E⊗e Jahn–Teller model: lowest level of a sector

A doublet (σz = ±1, σ₊ = σ₋† = |↑⟩⟨↓|) couples to the two circular components a and b of an untruncated vibration. In units of a's quantum,
H = a†a + b†b + 0.2(aσ₊ + a†σ₋) + 0.2(b†σ₊ + bσ₋).
Enclose the lowest energy E among the states that H connects to |0,0,↑⟩ (no quanta in a, none in b).

Bounds are rounded outwards (lower ones down, upper ones up). Gaps, misses and percentage errors come from the printed numbers.

bσ₋ annihilates |0,0,↑⟩, and a†σ₋ and b†σ₊ alternately generate |0,0,↑⟩, |1,0,↓⟩, |1,1,↑⟩, |2,1,↓⟩, |2,2,↑⟩, …. In this chain d(n) = ⟨n|H|n⟩ and β(n) = ⟨n−1|H|n⟩², counting sites from 0.
|j,j,↑⟩: d(2j) = j + j = 2j, β(2j) = 0.04j.
|j+1,j,↓⟩: d(2j+1) = (j+1) + j = 2j + 1, β(2j+1) = 0.04(j+1).
Thus d = 0, 1, 2, 3, 4, 5, 6, 7, … and β = 0, 0.04, 0.04, 0.08, 0.08, 0.12, 0.12, 0.16, ….

For any weight q > 0, a link can lower the energy by at most qψ(n)² + (β/q)ψ(n−1)², by a completed square. So H ≥ diag R, with R(n) = d(n) − q(n) − β(n+1)/q(n+1) and q(0) = 0. The weights q(2j) = j and q(2j+1) = j+1 give
R(2j) = 2j − j − 0.04 = j − 0.04,
R(2j+1) = 2j + 1 − (j+1) − 0.04 = j − 0.04.
So R = −0.04, −0.04, 0.96, 0.96, 1.96, … and E ≥ R(0) = −0.04.

Now keep sites 0 to 3 exact. For the tail, q(2j) = 1.25j and q(2j+1) = 1.25(j+1) give
R(2j) = 2j − 1.25j − 0.032 = 0.75j − 0.032,
R(2j+1) = 2j + 1 − 1.25(j+1) − 0.032 = 0.75j − 0.282.
Beyond site 3, R(n) ≥ R(5) = 1.218 ≥ x = −0.0394, so there the pivots of H − x, eliminated inwards by p(n) = d(n) − x − β(n+1)/p(n+1), are at least q(n). From q(4) = 2.5, rounding down:
p(3): 3.0394 − 0.08/2.5 → 3.0074
p(2): 2.0394 − 0.08/3.0074 → 2.0127
p(1): 1.0394 − 0.04/2.0127 → 1.0195
p(0): 0.0394 − 0.04/1.0195 → 0.0001
All are positive, so E ≥ −0.0394. The state ψ = (50, −10, 1) has Σψ² = 2601 and Σdψ² = 100 + 2 = 102, and the links subtract 2(500√0.04 + 10√0.04) ≥ 204, so ⟨H⟩ ≤ (102 − 204)/2601 ≤ −0.0392.

The coupling lowers the level by S = d(0) − E ≈ 0.0392. Each row is a separate certificate, whose pivots keep more digits than the worked ones.
last site kept | lower (pivots) | upper (chain cut there) | gap/S | time
1 | −0.0397 | −0.0385 | 0.031 | 3 ms
2 | −0.039243 | −0.039230 | 3.3e-4 | 4 ms
3 | −0.03924009 | −0.03923998 | 2.8e-6 | 4 ms
4 | −0.0392400505 | −0.0392400499 | 1.5e-8 | 4 ms

The bound −0.04 misses by 1.9% of S, of which 49% is ⟨R⟩ − R(0) and 51% the dropped squares. Uncertified, ⟨a†a⟩ ≈ 0.0374, ⟨b†b⟩ ≈ 3.69e-4 and ⟨σz⟩ ≈ 0.926.

Second-order perturbation theory about site 0 gives 0 − 0.04/1 ≈ −0.04000, which is too low by 1.9% of S. Fourth order adds (0.04/1²)(0.04/1 − 0.04/2) ≈ 0.00080, and the sum, −0.03920, is too high by 0.10% of S.

With the couplings scaled by λ, new round weights, and the miss and S taken from each row's upper bound:
λ | bound from the least R | E | its miss/S
0.25 | −0.00250000 | [−0.00249689, −0.00249688] | 0.12%
0.5 | −0.0100000 | [−0.0099507, −0.0099506] | 0.50%
1.5 | −0.09000 | [−0.08638, −0.08637] | 4.2%
2 | −0.1600 | [−0.1494, −0.1493] | 7.2%
3 | −0.3600 | [−0.3151, −0.3150] | 14%